How low can the lattice energy of rigid-ion Ga₂S₂Te be, over all crystal structures?

Ions are modelled as classical hard spheres with central point charges: Ga³⁺ of radius 0.6 Å, S²⁻ of radius 1.85 Å and Te²⁻ of radius 2.2 Å. Two ions that don't overlap have the energy Z_i Z_j/r, with r in Å, so the unit is e²/(4πε₀ Å), about 14.4 eV. The radii only define a model, which needn't reproduce a real compound. Bound E₀, the infimum of the Ewald energy per formula unit over all periodic arrangements with the composition Ga₂S₂Te, at any density and with any cell.

Bounds are rounded outwards (lower ones down, upper ones up), and the separate crystals' energies up. Gaps come from the printed bounds, as does the final percentage saved, which is rounded up.

Onsager spreads each charge over its ion's surface. By Newton's theorem no pair energy changes, and the total with the self-energies Z²/(2R) is a nonnegative field energy. So E₀ ≥ −(18/0.6 + 8/1.85 + 4/2.2)/2 ≈ −(30 + 4.3243 + 1.8182)/2 ≥ −18.08. Shells of like sign may overlap, since that only lowers their repulsion. So the cations' shells can grow by δ if the anions' shrink by δ. The best δ solves 18/(0.6 + δ)² = 8/(1.85 − δ)² + 4/(2.2 − δ)², and δ = 0.8 gives E₀ ≥ −(18/1.4 + 8/1.05 + 4/1.4)/2 ≈ −(12.8571 + 7.619 + 2.8571)/2 ≥ −11.67.

The contact distances are Ga–Ga 1.2, Ga–S 2.45, Ga–Te 2.8, S–S 3.7, S–Te 4.05, Te–Te 4.4, and the radius ratios are 0.32 and 0.27. Each structure type (or its antitype) below has its free parameters tuned within a range and is shrunk until ions touch. Only the nearest shells are listed.
type | S around Ga | Te around Ga | touching, to 0.5% | volume (Å³) | E, at most
La₂O₂S (c/a = 2) | 3 at 2.65, 1 at 3.28 | 3 at 3.59, 3 at 5.73 | S–S, S–Te | 154 | −8.542
The first is P-3m1 with a = 4.459 and c/a = 2, Ga at (1/3, 2/3, 0.281), S at (1/3, 2/3, 0.649), Te at (0, 0, 0). Separate crystals, (2/3) Ga₂S₃ (corundum type, −9.589 each) + (1/3) Ga₂Te₃ (corundum type, −8.206 each), give −9.128, which is lower.
The La₂O₂S type lies 3.128 above the better smearing bound. No shells overlap in it, so all of that is field energy.

More generally, replace each pair energy by a smooth h_ij(r) that is no larger beyond contact. If the matrix of Fourier transforms ĥ_ij(k) is positive semidefinite, the sum of h over all pairs and self-pairs is a sum of squares over k, so E₀ ≥ −[2h_GaGa(0) + 2h_SS(0) + h_TeTe(0)]/2. A semidefinite program takes h_ij as a Gaussian-smoothed pair energy plus a polynomial in r² times a Gaussian, and interval arithmetic verifies it. Its dual is the relaxed optimum, a set of neighbour shells (uncertified, and counted only above 0.02 neighbours) that no crystal need have. Gaps are relative to the best lattice energy found.
method | S touching Ga | Te touching Ga | h_GaGa(0), h_SS(0), h_TeTe(0) | lower bound | gap | seconds (per Gaussian width)
ionic radii | – | – | 15.000, 2.162, 1.818 | −18.08 | 98% | –
shifted radii | – | – | 6.429, 3.810, 2.857 | −11.67 | 28% | –
degree 3 | 4.04 | 1.89 | 4.7665, 3.7944, 2.8998 | −10.011 | 9.7% | 1.4
degree 7 | 3.6 | 1.58 | 4.6445, 3.6645, 2.7712 | −9.695 | 6.2% | 2.3
degree 15 | 3.56 | 1.54 | 4.6653, 3.6248, 2.7461 | −9.664 | 5.9% | 3.9
degree 23 | 3.56 | 1.54 | 4.6650, 3.6244, 2.7458 | −9.663 | 5.9% | 6.6
So −9.663 ≤ E₀ ≤ −9.128.

nearest shells | relaxed optimum | La₂O₂S type
Ga around Ga | 10.7 at 4.36, 3.59 at 5.34 | 6 at 4.46, 3 at 4.68
S around Ga | 3.56 at 2.45, 11.6 at 4.84 | 3 at 2.65, 1 at 3.28
Te around Ga | 1.54 at 2.80, 4.51 at 5.21 | 3 at 3.59, 3 at 5.73
S around S | 9.1 at 3.70, 8.92 at 5.65 | 3 at 3.70, 6 at 4.46
Te around S | 4.75 at 4.05, 1.78 at 6.02 | 3 at 4.05, 3 at 6.03
Te around Te | 0.7 at 4.40, 5.99 at 6.39 | 6 at 4.46, 6 at 7.72
Without the hard cores between like charges, the bound falls to −10.43, and the optimum has S–S pairs at 2.78 and S–Te pairs at 3.23.

So forming Ga₂S₂Te from the separate crystals above can save at most 5.9% of their lattice energy.